A bulk donor with spin–orbit coupling along one axis, in a Zeeman field

In effective atomic units, H = ½p² + 1.5σ_yp_z − ½σ_z − 1/r, with Pauli matrices σ. Enclose E, the lowest level with L_z = m = 1 and even parity under z → −z combined with σ_z, in the 3D continuum.

Bounds, including intermediate ones, are rounded outwards (lower ones down, upper ones up). Gaps and percentages come from the printed numbers.

Without the attraction, H₀ has the lowest band ½p² − √((1.5p_z)² + 0.5²). At its minimum the spin makes an angle with the field whose cosine is 2/9, and the energy is E₀ = −1.5²/2 − 0.5²/4.5 = −85/72.

Absorbing the coupling into a matrix gauge field costs at most 2.25/2, so the diamagnetic inequality at m = 1 gives E ≥ −0.125 − 1.125 − 0.5 = −1.75. Giving 0.125p² to the attraction puts its lowest level in this sector, n = 2, at −0.125/0.25. Then the band of H₀ − 0.125p² starts at −1.5²/1.5 − 0.75·0.5²/4.5 = −37/24. Together, E ≥ −2.0417. From above, the trial function r e^(−λr) with nℓ, spin = 2p, ↑ has ⟨H⟩ = 0.5λ² − 0.5λ − 0.5, and λ = 0.5 gives E ≤ −0.625.

To prove E ≥ ε, show that H − ε has no negative eigenvalue. For a share t of the kinetic energy, write H − ε = [t(p² + λ²)/2 − 1/r] + W. The bracket is diagonal in the Sturmians, which are Coulomb functions with the common exponent λ and ⟨1/r⟩ = 1. Its entries are tλn − 1, with n = radial nodes + ℓ + 1, so only the first few are negative. If W ≥ 0, then W ≥ WP(PWP)⁻¹PW for any projector P (Aronszajn), and with P on a few Sturmians that leaves a finite matrix. For one function φ, with w = ⟨s, Wφ⟩ on each Sturmian s, the determinant changes sign, so that one negative eigenvalue is lifted, if ⟨φ, Wφ⟩ + Σw²/(tλn − 1) < 0. Sturmians left out of a table have w = 0.

Take t = 0.21, λ = 1.8 and ε = −1.81. Then the band of H₀ − 0.105p² starts at −1.5²/1.58 − 0.79·0.5²/4.5 ≥ −1.46794. That is at least ε + tλ²/2 = −1.4698, so W ≥ 0. For the single Sturmian φ with nℓ, spin = 2p, ↑,
  Wφ = [2.844/r + 0.19 + 1.5σ_yp_z − ½σ_z]φ.
The table has each operator's element between s and φ at λ = 1. By scaling, w is their sum with the weights 0.19/1.8 ≈ 0.10556, 1.5 and −0.5/1.8 ≈ −0.27778, plus 2.844 for s = φ.
s (nℓ, spin) | overlap | σ_yp_z | σ_z | w | tλn − 1 | w²/(tλn − 1)
2p, ↑ | 2 | 0 | 2 | 2.500 | −0.244 | −25.61
3p, ↑ | −1 | 0 | −1 | 0.1722 | 0.134 | 0.2213
3d, ↓ | 0 | −1 | 0 | −1.500 | 0.134 | 16.79
The last column and ⟨φ, Wφ⟩ = 2.500 add up to −6.1 < 0. That lifts the bracket's only negative entry, so E ≥ −1.81.

Now P takes all Sturmians with n ≤ N. The upper bound is Rayleigh–Ritz's in the same shells, with its own λ, and both are checked in interval arithmetic.
N | functions | λ | t | lower | upper | gap/binding | seconds, given λ
2 | 1 | 1.9 | 0.2 | −1.82 | −0.62 | 9.5 | 0.01
3 | 3 | 1.8 | 0.16 | −1.65 | −0.77 | 6.9 | 0.01
4 | 6 | 1.7 | 0.14 | −1.56 | −0.94 | 4.9 | 0.009
6 | 15 | 1.7 | 0.102 | −1.46 | −1.15 | 2.4 | 0.01
8 | 28 | 1.7 | 0.081 | −1.404 | −1.242 | 1.3 | 0.01
11 | 55 | 1.5 | 0.072 | −1.346 | −1.287 | 0.46 | 0.01
15 | 105 | 1.5 | 0.06 | −1.3167 | −1.3037 | 0.10 | 0.03
21 | 210 | 1.5 | 0.056 | −1.30800 | −1.30726 | 0.0058 | 0.09
29 | 406 | 1.5 | 0.056 | −1.3075301 | −1.3075200 | 8.0e-5 | 0.3
36 | 630 | 1.5 | 0.056 | −1.30752455 | −1.30752434 | 1.7e-6 | 0.6
λ and t are only roughly tuned in each row, so a row can do worse than an earlier bound. The binding energy obeys 0.12696878 ≤ E₀ − E ≤ 0.12696900, and relative gaps use its lower end. The earlier lower bounds fall short of the best upper one by 348% (diamagnetic inequality), 578% (shared kinetic energy) and 396% (one-function projection).

Perturbation theory from −1/8 adds −0.5 at first order, and −1.125 (ℓ = 2) at second order. Its total, −1.750, is below the best lower bound by 348% of the binding energy.

Keeping only the lowest angular momenta, at N = 21 and the same λ, with t searched afresh:
max ℓ | its weight in ψ at N = 36 (uncertified) | lower | upper
1 | 0.0343 | −1.83 | −0.62
2 | 0.0558 | −1.65 | −0.78
3 | 0.1460 | −1.57 | −0.95
4 | 0.1073 | −1.49 | −1.08
5 | 0.1714 | −1.47 | −1.16

The best Ritz function's moments (uncertified), with the first trial's in brackets, are ⟨1/r⟩ ≈ 0.256 (0.250), ⟨r⟩ ≈ 4.91 (5.00), ⟨σ_yp_z⟩ ≈ −1.42 (0) and ⟨σ_z⟩ ≈ 0.229 (1.00).

Other levels, bounded the same way:
sector | level | lower | upper | level − E ≥ | ≤
m = 0, even parity | 1 | −1.73932 | −1.73931 | −0.43180 | −0.43178
m = 0, odd parity | 1 | −1.64265 | −1.64264 | −0.33513 | −0.33511
m = 1, odd parity | 1 | −1.30637 | −1.30635 | 0.00115 | 0.00118

The sector's lowest level of H + gσ_z is concave in g, and its slope is the mean ⟨σ_z⟩. So the chords between lower bounds at ±g and E ≤ −1.30752434 enclose that mean.
g | lower at g | lower at −g | mean ≥ | ≤
0.1 | −1.28687428 | −1.33277261 | 0.206 | 0.253
0.01 | −1.30525290 | −1.30984217 | 0.2271 | 0.2318
0.002 | −1.30706654 | −1.30798439 | 0.2289 | 0.2301